Consistent marginals for the spin-(2, 3/2) Heisenberg chain with biquadratic and bicubic exchange

Each cell n ∈ ℤ has spins aₙ and bₙ of lengths 2 and 3/2 (ħ = 1), and

H = Σₙ [aₙ·bₙ + bₙ·aₙ₊₁ + 0.2 [(aₙ·bₙ)² + (bₙ·aₙ₊₁)²] + 0.02 [(aₙ·bₙ)³ + (bₙ·aₙ₊₁)³]].

Bound the ground-state energy per cell, e, by requiring a cluster's density matrix to look translation invariant.

Gaps and percentages come from the printed, rounded numbers.

On the consecutive sites a₁, b₁, a₂, b₂ (written a₁…b₂), sharing each term equally among its copies gives

K = (1/2) (a₁·b₁ + a₂·b₂) + b₁·a₂ + (1/10) [(a₁·b₁)² + (a₂·b₂)²] + (1/5) (b₁·a₂)² + (1/100) [(a₁·b₁)³ + (a₂·b₂)³] + (1/50) (b₁·a₂)³,

whose translates add up to H. The lowest sectors of K begin at −4.018002 for total spin 1 (10 multiplets), −3.825 for 2 (13) and −3.379 for 3 (13). So e ≥ −4.01801 (bounds are verified and rounded outwards). Averaged over translations, the true state has the same reduced density matrix (marginal) on a₁b₁ and a₂b₂, and minimizing ⟨K⟩ under that condition raises the bound to −3.9644. To see what matters, each row below requires one more operator to have the same mean on all its copies in the cluster. Each was picked for its gain and simplicity, from up to 13 tried at that step.

operator | copies' means in the previous optimal density matrix | e ≥ | part of the full gain so far
aₙ·bₙ | −3.54, −4.02 | −3.9646 | 99.6%

The multipliers of these conditions add terms that cancel between translates. Rounded, they give the certificate

K′ = 0.7 a₁·b₁ + 0.3 a₂·b₂ + b₁·a₂ + 0.1 (a₁·b₁)² + 0.1 (a₂·b₂)² + 0.2 (b₁·a₂)² + 0.01 (a₁·b₁)³ + 0.01 (a₂·b₂)³ + 0.02 (b₁·a₂)³.

The lowest sectors of K′ begin at −3.965005 for total spin 1, −3.937 for 2 and −3.776 for 3. So e ≥ −3.9651. The last row's −3.9646 uses the multipliers before rounding, and the full −3.9644 uses all the conditions, in separate certificates.

Matrix-product states of bond dimension χ give e ≤ −3.773 (χ = 2), −3.846 (χ = 4) and −3.857 (χ = 8 to 32). The best product state found has −3.060, so the correlation energy is about 0.797. The table's three lower bounds impose no condition, equal means for the terms of H, and equal marginals. The gap from the third to −3.857 is given relative to the correlation energy.

best cluster tried of each length | states | no condition | terms of H | marginals | gap | time
a₁b₁a₂ | 100 | −3.967 | −3.967 | −3.967 | 14% | 0.09 s
a₁…b₂ | 400 | −4.01801 | −3.9644 | −3.9644 | 13% | 0.3 s
a₁…a₃ | 2000 | −3.915 | −3.908 | −3.908 | 6.4% | 1 s
a₁…b₃ | 8000 | −3.954 | −3.907 | −3.890 | 4.1% | 5 s

Hence −3.890 ≤ e ≤ −3.857. The lower bound comes from the marginals on a₁…b₃, by a separate certificate that is not printed. On a₁…b₃, operators outside H close 34% of the gap left at −3.907.

uncertified mean | optimum on 4 spins | on 6 | trial state
aₙ·bₙ | −3.741 | −3.653 | −3.614
bₙ·aₙ₊₁ | −3.741 | −3.653 | −3.614
(aₙ·bₙ)² | 15.054 | 14.536 | 14.301
(bₙ·aₙ₊₁)² | 15.054 | 14.536 | 14.301
(aₙ·bₙ)³ | −62.621 | −59.970 | −58.760
(bₙ·aₙ₊₁)³ | −62.621 | −59.970 | −58.760

The optimum has entropy 1.58 bits on a₁…b₂ but 2.66 on a₁b₁, a drop that no translation-invariant state can have. On a₁…b₃ the drop is 1.2 bits.

With coefficient g on O = (aₙ·bₙ)³ + (bₙ·aₙ₊₁)³, equal marginals within a₁…b₃ and freshly optimized trial states with χ ≤ 16 give:

g | e ≥ | e ≤ | product state | gap | ⟨O⟩ at the optimum | in the trial state
0.01 | −2.7081 | −2.7000 | −2.1300 | 1.4% | −115.737 | −113.262
0.02 | −3.890 | −3.857 | −3.060 | 4.1% | −119.940 | −117.507
0.03 | −5.101 | −5.043 | −3.990 | 5.5% | −121.960 | −119.567
0.04 | −6.327 | −6.246 | −4.920 | 6.1% | −123.169 | −120.820
0.06 | −8.805 | −8.678 | −6.780 | 6.7% | −124.496 | −122.217